Which excitation classes a density-matrix bound needs: ScH₃, (4e, 7o)

The model geometry is C3v, with these bond lengths in Å: each Sc–H 1.81. Angle: H1–Sc–H2 116°. H is the Coulomb Hamiltonian of 4 electrons in the 7 natural orbitals of a ¹A′ CASSCF/cc-pVDZ solution, with 10 inner orbitals (8 a′, 2 a″) kept full. This finite model is defined by its integrals in double precision, and its lower bounds say nothing about the continuum.

Orbitals (Cs labels; main atomic weights; outer means beyond the valence shells):
1 (a′): σ(Sc–H2, Sc–H3); H2/H3 1s 75%, Sc 4s 12%
2 (a″): σ(Sc–H2, Sc–H3); H2/H3 1s 76%, Sc 3d 20%
3 (a′): σ*(Sc–H2, Sc–H3); Sc 4s 42%, H2/H3 1s 23%, non-valence 19%
4 (a″): partly outer
5 (a′): outer
6 (a″): outer H2/H3 s
7 (a′): outer

The determinant Φ with occupations |2200000⟩ lies at −761.4531 hartree. E is H's lowest singlet eigenvalue, in millihartree (mEh) from there, and −E will be called the correlation energy. If operators are sorted by whether each index is filled or empty in Φ, which classes tighten the lower bound?

Energy bounds are rounded outwards (lower ones down, upper ones up). The gaps and percentages that follow come from the printed numbers.

⟨H⟩ is linear in the one- and two-electron density matrices (the moments), so its minimum under conditions that every state obeys is a lower bound, here certified in interval arithmetic. The minimizing moments are called the optimum. With annihilators a, occupations n = a†a and their total N, ⟨B†B⟩ ≥ 0 for any linear combination B of monomials aa (D), a†a† (Q) or a†a (G). For aaa (T1) or a†aa (T2), the three-electron terms cancel in ⟨B†B + BB†⟩ ≥ 0. The moments are spin-invariant, and obey the sum rules ⟨X(N − 4)⟩ = ⟨XS_z⟩ = 0 for X = 1 or a†a.

Full CI (104 ¹A′ functions) gives a state Ψ with the leading weights |2200000⟩ 0.965, |1111000⟩ 0.012, |2002000⟩ 0.0043, |1100110⟩ 0.0039, |2020000⟩ 0.0034, |0220000⟩ 0.0031 and occupations 1.968, 1.963, 0.025, 0.025, 0.009, 0.008, 0.003. Ψ proves E ≤ −44.8260 and is numerically exact, so a lower bound's gap to that is its own slack. DQG gives E ≥ −46.001 in 0.1 s, a gap of 1.175 mEh, or 2.6% of the correlation energy.

Write o for an annihilator on the filled orbitals 1 and 2, and v for one on the empty 3, 4, 5, 6 and 7. The column Φ has ⟨B†B⟩, or ⟨B†B + BB†⟩, in Φ for a monomial B on distinct spin orbitals. Moments are uncertified. Barring one class of monomials from the B of DQG gives:
class | monomials | Φ | E ≥ without it | factor on the gap
oo (D) | C(4,2) = 6 | 1 | −50.97 | ×5.23
ov (D) | 4×10 = 40 | 0 | −47.19 | ×2.01
vv (D) | C(10,2) = 45 | 0 | −51.95 | ×6.06
o†o† (Q) | C(4,2) = 6 | 0 | −46.325 | ×1.28
o†v† (Q) | 4×10 = 40 | 0 | −46.029 | ×1.02
v†v† (Q) | C(10,2) = 45 | 1 | −46.325 | ×1.28
o†o (G) | 4×4 = 16 | 0 | −48.09 | ×2.78
o†v (G) | 4×10 = 40 | 0 | −63.28 | ×15.7
v†o (G) | 10×4 = 40 | 1 | −61.80 | ×14.4
v†v (G) | 10×10 = 100 | 0 | −48.60 | ×3.21

Without vv, the optimum violates D, for example on orbitals 2 [σ(Sc–H2, Sc–H3)] and 4 [partly outer]. Take B₁ = a₂↓a₂↑ and B₂ = a₄↓a₄↑.
rounded mean of | Ψ | optimum
B₁†B₁ = n₂↑n₂↓ | 0.973 | 0.969
B₂†B₂ = n₄↑n₄↓ | 0.006 | −0.003
B₁†B₂ = a†₂↑a†₂↓a₄↓a₄↑ | −0.066 | −0.084
The last column's −0.003 for B₂ is already impossible, and the cross term makes it worse. For B = B₁ + 7B₂, ⟨B†B⟩ = 0.969 − 49×0.003 − 14×0.084 = −0.354, against 0.343 in Ψ.

Without o†v, the optimum violates G, for example on orbitals 1, 2 [σ(Sc–H2, Sc–H3)], 3 [σ*(Sc–H2, Sc–H3)] and 4 [partly outer]. Take B₁ = a†₄↓a₂↓, B₂ = a†₂↑a₄↑ and B₃ = a†₁↑a₃↑.
rounded mean of | Ψ | optimum
B₁†B₁ = n₂↓(1−n₄↓) = n₂↓ − n₂↓n₄↓ | 0.977 | 0.972
B₂†B₂ = (1−n₂↑)n₄↑ = n₄↑ − n₂↑n₄↑ | 0.008 | 0.018
B₃†B₃ = (1−n₁↑)n₃↑ = n₃↑ − n₁↑n₃↑ | 0.007 | 0.015
B₁†B₂ = a†₂↓a₄↓a†₂↑a₄↑ = a†₂↑a†₂↓a₄↓a₄↑ | −0.066 | −0.113
B₁†B₃ = a†₂↓a₄↓a†₁↑a₃↑ = a†₁↑a†₂↓a₄↓a₃↑ | −0.056 | −0.103
B₂†B₃ = a†₄↑a₂↑a†₁↑a₃↑ = −a†₁↑a†₄↑a₃↑a₂↑ | 0.007 | 0.002
For B = B₁ + 4B₂ + 4B₃, the last column gives ⟨B†B⟩ = 0.972 + 16×0.018 + 16×0.015 − 8×0.113 − 8×0.103 + 32×0.002 = −0.164, against 0.465 in Ψ.

Now add one three-index class to DQG. An eigenvalue is the least value of a condition's mean square over B with coefficients of norm 1, here at the DQG optimum (– if above −10⁻⁵).
class | monomials | Φ | eigenvalue | E ≥ | gap closed
ooo (T1) | C(4,3) = 4 | 1 | – | −46.001 | 0%
oov (T1) | C(4,2)×10 = 60 | 0 | – | −46.001 | 0%
ovv (T1) | 4×C(10,2) = 180 | 0 | – | −46.001 | 0%
vvv (T1) | C(10,3) = 120 | 1 | – | −46.001 | 0%
o†oo (T2) | 4×C(4,2) = 24 | 0 | −0.00004 | −46.001 | 0%
o†ov (T2) | 4×4×10 = 160 | 0 | −0.00051 | −45.992 | 0.8%
o†vv (T2) | 4×C(10,2) = 180 | 1 | – | −46.001 | 0%
v†oo (T2) | 10×C(4,2) = 60 | 1 | – | −46.001 | 0%
v†ov (T2) | 10×4×10 = 400 | 0 | −0.00096 | −45.680 | 27%
v†vv (T2) | 10×C(10,2) = 450 | 0 | −0.0017 | −45.739 | 22%

Within v†ov, the DQG optimum violates T2, for example on orbitals 1, 2 [σ(Sc–H2, Sc–H3)], 3 [σ*(Sc–H2, Sc–H3)] and 4 [partly outer]. Take B₁ = a†₄↓a₃↑a₂↑, B₂ = a†₄↓a₄↑a₁↑ and B₃ = a†₃↓a₄↑a₂↑ (braces are anticommutators).
rounded mean of | Ψ | DQG
{B₁†, B₁} = n₂↑n₃↑(1−n₄↓) + (1−n₂↑)(1−n₃↑)n₄↓ = n₄↓ + n₂↑n₃↑ − n₂↑n₄↓ − n₃↑n₄↓ | 0.00760 | 0.00867
{B₂†, B₂} = n₁↑n₄↑(1−n₄↓) + (1−n₁↑)(1−n₄↑)n₄↓ | 0.00666 | 0.00629
{B₃†, B₃} = n₂↑(1−n₃↓)n₄↑ + (1−n₂↑)n₃↓(1−n₄↑) | 0.00520 | 0.00359
{B₁†, B₂} = [(1−n₄↓) + n₄↓]a†₂↑a†₃↑a₄↑a₁↑ = a†₂↑a†₃↑a₄↑a₁↑ | −0.00687 | −0.00525
{B₁†, B₃} = −[n₂↑ + (1−n₂↑)]a†₃↑a†₃↓a₄↓a₄↑ = −a†₃↑a†₃↓a₄↓a₄↑ | −0.00617 | −0.00556
{B₂†, B₃} = −[n₄↑ + (1−n₄↑)]a†₁↑a†₃↓a₄↓a₂↑ = −a†₁↑a†₃↓a₄↓a₂↑ | 0.00558 | 0.00240
For B = 3B₁ + B₂ + 4B₃, the last column gives ⟨B†B + BB†⟩ = 9×0.00867 + 0.00629 + 16×0.00359 − 6×0.00525 − 24×0.00556 + 8×0.00240 = −0.00398, against 0.01360 in Ψ. Alone, this 3×3 block gives E ≥ −45.999, closing 0.2% of the gap.

Two classes in the same B also bring their cross terms. The best six of the 21 pairs within T1 or T2:
pair | their separate shares | E ≥ | gap closed
o†vv with v†ov | 0% and 27% | −45.361 | 54%
v†ov with v†vv | 27% and 22% | −45.364 | 54%
o†ov with v†vv | 0.8% and 22% | −45.449 | 47%
o†ov with v†ov | 0.8% and 27% | −45.530 | 40%
oov with vvv | 0% and 0% | −45.581 | 36%
v†oo with v†vv | 0% and 22% | −45.615 | 33%

Across o†vv and v†ov, the DQG optimum violates T2, for example on orbitals 1, 2 [σ(Sc–H2, Sc–H3)], 3 [σ*(Sc–H2, Sc–H3)], 4 [partly outer] and 6 [outer H2/H3 s]. Take B₁ = a†₁↓a₆↑a₃↑, B₂ = a†₂↓a₆↑a₄↑, B₃ = a†₄↓a₆↑a₂↑ and B₄ = a†₃↓a₆↑a₁↑.
rounded mean of | Ψ | DQG
{B₁†, B₁} = (1−n₁↓)n₃↑n₆↑ + n₁↓(1−n₃↑)(1−n₆↑) = n₁↓ − n₁↓n₃↑ − n₁↓n₆↑ + n₃↑n₆↑ | 0.9750 | 0.9803
{B₂†, B₂} = (1−n₂↓)n₄↑n₆↑ + n₂↓(1−n₄↑)(1−n₆↑) | 0.9742 | 0.9789
{B₃†, B₃} = n₂↑(1−n₄↓)n₆↑ + (1−n₂↑)n₄↓(1−n₆↑) | 0.0087 | 0.0094
{B₄†, B₄} = n₁↑(1−n₃↓)n₆↑ + (1−n₁↑)n₃↓(1−n₆↑) | 0.0082 | 0.0093
{B₁†, B₂} = −[n₆↑ + (1−n₆↑)]a†₂↓a†₃↑a₄↑a₁↓ = −a†₂↓a†₃↑a₄↑a₁↓ | 0.0061 | 0.0048
{B₁†, B₃} = [n₆↑ + (1−n₆↑)]a†₃↑a†₄↓a₂↑a₁↓ = a†₃↑a†₄↓a₂↑a₁↓ | 0.0505 | 0.0529
{B₁†, B₄} = −[n₆↑ + (1−n₆↑)]a†₃↑a†₃↓a₁↓a₁↑ = −a†₃↑a†₃↓a₁↓a₁↑ | 0.0559 | 0.0632
{B₂†, B₃} = −[n₆↑ + (1−n₆↑)]a†₄↑a†₄↓a₂↓a₂↑ = −a†₄↑a†₄↓a₂↓a₂↑ | 0.0657 | 0.0736
{B₂†, B₄} = [n₆↑ + (1−n₆↑)]a†₃↓a†₄↑a₂↓a₁↑ = a†₃↓a†₄↑a₂↓a₁↑ | 0.0505 | 0.0529
{B₃†, B₄} = −[n₆↑ + (1−n₆↑)]a†₂↑a†₃↓a₄↓a₁↑ = −a†₂↑a†₃↓a₄↓a₁↑ | 0.0061 | 0.0048
For B = B₁ + B₂ − 9B₃ − 7B₄, the last column gives ⟨B†B + BB†⟩ = 0.9803 + 0.9789 + 81×0.0094 + 49×0.0093 + 2×0.0048 − 18×0.0529 − 14×0.0632 − 18×0.0736 − 14×0.0529 + 126×0.0048 = −0.1117, against 0.2553 in Ψ. Alone, this 4×4 block gives E ≥ −45.982, closing 1.6% of the gap.

Across v†ov and v†vv, the DQG optimum violates T2, for example on orbitals 1 [σ(Sc–H2, Sc–H3)], 3 [σ*(Sc–H2, Sc–H3)] and 7 [outer]. Take B₁ = a†₇↓a₃↓a₁↑ and B₂ = a†₇↓a₇↑a₃↓.
rounded mean of | Ψ | DQG
{B₁†, B₁} = n₁↑n₃↓(1−n₇↓) + (1−n₁↑)(1−n₃↓)n₇↓ = n₇↓ + n₁↑n₃↓ − n₁↑n₇↓ − n₃↓n₇↓ | 0.00772 | 0.00425
{B₂†, B₂} = n₃↓n₇↑(1−n₇↓) + (1−n₃↓)(1−n₇↑)n₇↓ | 0.00009 | −0.00002
{B₁†, B₂} = −[n₃↓(1−n₇↓) − (1−n₃↓)n₇↓]a†₁↑a₇↑ = −(n₃↓ − n₇↓)a†₁↑a₇↑ | 0.00008 | 0.00075
The last column's −0.00002 for B₂ is already impossible, and the cross term makes it worse. For B = B₁ − 4B₂, ⟨B†B + BB†⟩ = 0.00425 − 16×0.00002 − 8×0.00075 = −0.00207, against 0.00852 in Ψ. Alone, this 2×2 block gives E ≥ −45.994, closing 0.6% of the gap.

From the best pair, classes are added according to the eigenvalue that they expose at the last optimum.
added | eigenvalue | spin-adapted operators | E ≥ | gap over −E | DQG gap closed | seconds
o†vv, v†ov | −0.0039 | 220 | −45.361 | 1.2% | 54% | 0.4
v†vv | −0.00038 | 395 | −45.209 | 0.85% | 67% | 1.0
o†ov | −0.00031 | 455 | −44.9396 | 0.25% | 90% | 1.4
v†oo | −0.00012 | 480 | −44.8530 | 0.060% | 98% | 1.6
o†oo | −0.00004 | 490 | −44.8352 | 0.021% | 99.2% | 1.5
ooo, oov, ovv, vvv | not calculated | 637 | −44.8352 | 0.021% | 99.2% | 1.8

With 35% of the operators, o†vv and v†ov bring 55% of what all of T1 and T2 bring.